A two-dimensional donor in a three-quarter disc: hypervirial bounds

In effective atomic units, H = −½∇² − 1/r acts in the 2D continuum region r < 1, 0 < φ < 3π/2, with ψ = 0 at r = 1 and ψ = 0 on the flat part of the boundary. The wave function is regular at r = 0. Use moments of the density to locate E, the lowest level with the angular factor sin(2φ/3), and its force on the wall at r = R = 1, meaning −∂E/∂R at fixed potential. Levels are counted within that sector.

Bounds, including intermediate ones, are rounded outwards (lower ones down, upper ones up), and the e at which the search starts is rounded down. Gaps come from the printed numbers.

With r = x and e = 2E, u = √r × (radial function) obeys −u″ + Qu = eu, where Q = (7/36)/x² − 2/x. Let ∫u² dx = 1 and w = u′(1)². For g(0) = 0, the commutator with g∂ + ∂g gives ⟨Dg⟩ = g(1)w, where Dg = ½g‴ + 2(e − Q)g′ − Q′g. So
  g = x: w = 2e + 2⟨1/x⟩
  g = x²: w = 4e⟨x⟩ − (7/18)⟨1/x⟩ + 6
  g = x³: w = 6e⟨x²⟩ + 20/9 + 10⟨x⟩
  g = x⁴: w = 8e⟨x³⟩ + (65/6)⟨x⟩ + 14⟨x²⟩
  g = x⁵: w = 10e⟨x⁴⟩ + (256/9)⟨x²⟩ + 18⟨x³⟩
  g = x⁶: w = 12e⟨x⁵⟩ + (1045/18)⟨x³⟩ + 22⟨x⁴⟩
  g = x⁷: w = 14e⟨x⁶⟩ + (308/3)⟨x⁴⟩ + 26⟨x⁵⟩
If Dg > 0 inside and g(1) ≤ 0, the two sides have opposite signs, so no level has that e. Dg is linear in e, so checking two energies excludes all between. The windows below are placed knowing the levels, from local-energy bounds.

Removing the wall at r = 1 lowers every level, to the Coulomb level n = 2/3 + 1/2 = 7/6, so E ≥ −1²/(2·(7/6)²) ≥ −0.3674. The search therefore starts at e = −1.

g = x − 3x² + 2x³ has g(1) = 0 and
  x·Dg = e(2x − 12x² + 12x³) + 19/6 − (122/9)x + 20x².
At e = −1 that is 19/6 − (140/9)x + 32x² − 12x³, which stays above 1 on 0 < x < 1, coming closest near x = 0.29.
At e = 2 that is 19/6 − (86/9)x − 4x² + 24x³, which stays above 0.22 on 0 < x < 1, coming closest near x = 0.42.
This excludes −1 ≤ e ≤ 2.

g = x − 5x² + 6x³ − 2x⁴ has g(1) = 0 and
  x·Dg = e(2x − 20x² + 36x³ − 16x⁴) + 71/18 − (50/3)x + (115/3)x² − 28x³.
At e = 2 that is 71/18 − (38/3)x − (5/3)x² + 44x³ − 32x⁴, which stays above 0.59 on 0 < x < 1, coming closest near x = 0.43.
At e = 3 that is 71/18 − (32/3)x − (65/3)x² + 80x³ − 48x⁴, which stays above 0.07 on 0 < x < 1, coming closest near x = 0.43.
This excludes 2 ≤ e ≤ 3.

g = 3x + x² − 62x³ + 129x⁴ − 96x⁵ + 25x⁶ has g(1) = 0 and
  x·Dg = e(6x + 4x² − 372x³ + 1032x⁴ − 960x⁵ + 300x⁶) + 101/18 − (1186/9)x + (1555/2)x² − (2774/3)x³ − (4979/18)x⁴ + 550x⁵.
At e = 3 that is 101/18 − (1024/9)x + (1579/2)x² − (6122/3)x³ + (50749/18)x⁴ − 2330x⁵ + 900x⁶, which stays above 0.3 on 0 < x < 1, coming closest near x = 0.11.
At e = 5.5 that is 101/18 − (889/9)x + (1599/2)x² − (8912/3)x³ + (97189/18)x⁴ − 4730x⁵ + 1650x⁶, which stays above 0.14 on 0 < x < 1, coming closest near x = 0.47.
This excludes 3 ≤ e ≤ 5.5.

g = x − 15x² + 22x³ + 86x⁴ − 246x⁵ + 215x⁶ − 63x⁷ has g(1) = 0 and
  x·Dg = e(2x − 60x² + 132x³ + 688x⁴ − 2460x⁵ + 2580x⁶ − 882x⁷) + 47/6 − (370/9)x + (3455/3)x² − (17380/3)x³ + (144971/18)x⁴ − 1738x⁵ − 1638x⁶.
At e = 14 that is 47/6 − (118/9)x + (935/3)x² − (11836/3)x³ + (318347/18)x⁴ − 36178x⁵ + 34482x⁶ − 12348x⁷, which stays above 1.9 on 0 < x < 1, coming closest near x = 0.62.
At e = 20 that is 47/6 − (10/9)x − (145/3)x² − (9460/3)x³ + (392651/18)x⁴ − 50938x⁵ + 49962x⁶ − 17640x⁷, which stays above 1.2 on 0 < x < 1, coming closest near x = 0.76.
This excludes 14 ≤ e ≤ 20.

Local-energy bounds show that the lowest level is the only one between e = 5.5 and 14, with the next Δ ≈ 30.1 higher. For each degree of g, linear programs extend chains of excluded windows inwards from those two values until the steps become small, each aimed part of the way to the known level and checked exactly. On what is left, any g with g(1) = 1 puts w between the extremes of Dg.
degree | new windows | e ≥ | e ≤ | gap/Δ | w ≥ | w ≤ | seconds
4 | 0 | 5.5 | 14.0 | 0.28 | 15 | 36 | 0.06
6 | 15 | 6.41 | 7.39 | 0.033 | 17.7 | 19.8 | 0.3
8 | 8 | 6.61 | 6.79 | 0.0060 | 18.11 | 18.51 | 0.2
10 | 17 | 6.6746 | 6.6777 | 1.0e-4 | 18.2506 | 18.2578 | 0.5
12 | 17 | 6.676076 | 6.676129 | 1.8e-6 | 18.25407 | 18.25422 | 0.7
The best of these give 3.338038 ≤ E ≤ 3.338065, and the force w/(2R³) = w/2 lies between 9.127035 and 9.127110.

The eigenfunction has e ≈ 6.68, ⟨1/x⟩ ≈ 2.451, ⟨x⟩ ≈ 0.4946 and ⟨x²⟩ ≈ 0.2768 (uncertified), so the first relation reads w ≈ 13.36 + 4.90 ≈ 18.3.